Sharing the field among bonds: the XYZ model in a field on two triangles that share a side

Each site has a spin ½ with Pauli matrices X, Y, Z, and a string is a product of these. Enclose the lowest eigenvalue E₀ of
  (a) H = −3X₁X₂ − Y₁Y₂ − 4X₁X₃ − Y₁Y₃ − Z₁Z₃ − 5X₂X₃ + Y₂Y₃ − 3X₂X₄ − Y₂Y₄ − 4X₃X₄ − Y₃Y₄ − Z₃Z₄ − 2Z₁ − 2Z₂ − 2Z₃ − 2Z₄
  (b) H = −2X₁X₂ + Y₁Y₂ + 2Z₁Z₂ − 4X₁X₃ − Y₁Y₃ − 6X₂X₃ + 2Z₂Z₃ − 4X₂X₄ − Y₂Y₄ − 2X₃X₄ + Y₃Y₄ + 2Z₃Z₄ − 4Z₁ − 8Z₂ − 8Z₃ − 4Z₄
  (c) H = −2X₁X₂ + Y₁Y₂ − 4X₁X₃ − 4X₂X₃ − 2Y₂Y₃ + Z₂Z₃ − 4X₂X₄ − 2X₃X₄ + Y₃Y₄ − 3Z₁ − 6Z₂ − 6Z₃ − 3Z₄

Bounds are rounded outwards (lower ones down, upper ones up). Percentages come from the rounded numbers as printed.

(a) Giving each term its own lowest eigenvalue, E₀ ≥ −34. On one bond, ZZ = q = ±1 is conserved, so YY = −qXX and the second Z is q times the first. That leaves two anticommuting strings, so xXX + yYY + zZZ with fields −b and −b′ has the lowest level qz − √((x − qy)² + (b + qb′)²), listed below for q = 1 and then −1. Each site's field may be divided among its bonds so as to raise the total. Split H into the left sides of
  −3X₁X₂ − Y₁Y₂ − 2Z₁ − (3/2)Z₂ ≥ min(−√(2² + (7/2)²), −√(4² + (1/2)²)) = −√65/2
  −4X₁X₃ − Y₁Y₃ − Z₁Z₃ − (1/2)Z₃ ≥ min(−1 − √(3² + (1/2)²), 1 − √(5² + (1/2)²)) = −1 − √37/2
  −5X₂X₃ + Y₂Y₃ + Z₂ − (3/2)Z₃ ≥ min(−√(6² + (1/2)²), −√(4² + (5/2)²)) = −√145/2
  −3X₂X₄ − Y₂Y₄ − (3/2)Z₂ − 2Z₄ ≥ −√65/2
  −4X₃X₄ − Y₃Y₄ − Z₃Z₄ ≥ min(−1 − √(3² + 0²), 1 − √(5² + 0²)) = −4
So E₀ ≥ −5 − √37/2 − √65 − √145/2 ≥ −22.1245.

For an upper bound, take these blocks side by side (unnormalized, with Z = 1 on ↑):
  4|↑⟩ − 3|↓⟩ on site 1, with ⟨X₁⟩ = −24/25, ⟨Y₁⟩ = 0, ⟨Z₁⟩ = 7/25
  4|↑↑⟩ − 3|↑↓⟩ − 3|↓↑⟩ + 3|↓↓⟩ on sites 2 and 3, with ⟨X₂⟩ = ⟨X₃⟩ = −42/43, ⟨Y₂⟩ = ⟨Y₃⟩ = 0, ⟨Z₂⟩ = ⟨Z₃⟩ = 7/43, ⟨X₂X₃⟩ = 42/43, ⟨Y₂Y₃⟩ = −6/43
  4|↑⟩ − 3|↓⟩ on site 4, with ⟨X₄⟩ = −24/25, ⟨Y₄⟩ = 0, ⟨Z₄⟩ = 7/25
A term's mean is the product of its parts' means in the blocks. This gives ⟨H⟩ = −3·(−24/25)·(−42/43) − 4·(−24/25)·(−42/43) − (7/25)·(7/43) − 5·(42/43) − 6/43 − 3·(−42/43)·(−24/25) − 4·(−42/43)·(−24/25) − (7/43)·(7/25) − 2·(7/25) − 2·(7/43) − 2·(7/43) − 2·(7/25) ≤ −20.0130.

Hence −22.1245 ≤ E₀ ≤ −20.0130, a gap of 11% of the trial energy's depth below the spectrum's mean (at 0). Numerically (uncertified) E₀ ≈ −20.1167, so the lower bound has 95% of the slack.

(b) Term by term, E₀ ≥ −52. Split H into the left sides of
  −2X₁X₂ + Y₁Y₂ + 2Z₁Z₂ − 2Z₁ − 2Z₂ ≥ min(2 − √(3² + 4²), −2 − √(1² + 0²)) = −3
  −4X₁X₃ − Y₁Y₃ − 2Z₁ − 2Z₃ ≥ min(−√(3² + 4²), −√(5² + 0²)) = −5
  −6X₂X₃ + 2Z₂Z₃ − 4Z₂ − 4Z₃ ≥ min(2 − √(6² + 8²), −2 − √(6² + 0²)) = −8
  −4X₂X₄ − Y₂Y₄ − 2Z₂ − 2Z₄ ≥ −5
  −2X₃X₄ + Y₃Y₄ + 2Z₃Z₄ − 2Z₃ − 2Z₄ ≥ −3
So E₀ ≥ −24.

Both values of q tie on every bond, as these fields are tuned to make a product state exact. With ⟨Z⟩ = 1/2 and ⟨X⟩ = √3/2 on every site, ⟨H⟩ = −18·(3/4) + 6·(1/4) − 24·(1/2) = −24. The bounds meet, so E₀ = −24.

(c) Term by term, E₀ ≥ −39. Split H into the left sides of
  −2X₁X₂ + Y₁Y₂ − Z₁ − Z₂ ≥ min(−√(3² + 2²), −√(1² + 0²)) = −√13
  −4X₁X₃ − 2Z₁ − Z₃ ≥ min(−√(4² + 3²), −√(4² + 1²)) = −5
  −4X₂X₃ − 2Y₂Y₃ + Z₂Z₃ − 4Z₂ − 4Z₃ ≥ min(1 − √(2² + 8²), −1 − √(6² + 0²)) = 1 − 2√17
  −4X₂X₄ − Z₂ − 2Z₄ ≥ −5
  −2X₃X₄ + Y₃Y₄ − Z₃ − Z₄ ≥ −√13
So E₀ ≥ −9 − 2√13 − 2√17 ≥ −24.4574.

For an upper bound, start from the state with Z₁ = Z₂ = Z₃ = Z₄ = 1. With c = cos θ and s = sin θ, U = exp(iθG/2) has U†PU = cP + i·sPG if P anticommutes with G. Apply U in turn for
  G = Y₂X₄, c₁ = 15/17, s₁ = −8/17
  G = Y₃X₄, c₂ = 15/17, s₂ = −8/17
  G = Y₁X₃, c₃ = 15/17, s₃ = −8/17
  G = X₁Y₂, c₄ = 12/13, s₄ = −5/13
Only products of the fixed strings have nonzero means in the starting state, so ⟨X₁X₂⟩ = −s₁s₂s₃c₄ − c₁s₄ = 27819/63869, ⟨Y₁Y₂⟩ = c₃s₄ = −75/221, ⟨X₁X₃⟩ = −s₃ = 8/17, ⟨X₂X₃⟩ = s₁s₂c₄ + c₁s₃s₄ = 1368/3757, ⟨Y₂Y₃⟩ = 0, ⟨Z₂Z₃⟩ = c₁c₂c₃c₄ = 40500/63869, ⟨X₂X₄⟩ = −s₁c₄ − c₁s₂s₃s₄ = 32544/63869, ⟨X₃X₄⟩ = −s₂ = 8/17, ⟨Y₃Y₄⟩ = c₁s₂c₃ = −1800/4913, ⟨Z₁⟩ = c₃c₄ = 180/221, ⟨Z₂⟩ = c₁c₄ − s₁s₂s₃s₄ = 49460/63869, ⟨Z₃⟩ = c₂c₃ = 225/289, ⟨Z₄⟩ = c₁c₂ = 225/289. This gives ⟨H⟩ = −2·(27819/63869) − 75/221 − 4·(8/17) − 4·(1368/3757) + 40500/63869 − 4·(32544/63869) − 2·(8/17) − 1800/4913 − 3·(180/221) − 6·(49460/63869) − 6·(225/289) − 3·(225/289) ≤ −21.3576.

Hence −24.4574 ≤ E₀ ≤ −21.3576, a gap of 15% of the trial energy's depth below the spectrum's mean (at 0). Numerically E₀ ≈ −21.9547, so the lower bound has 81% of the slack.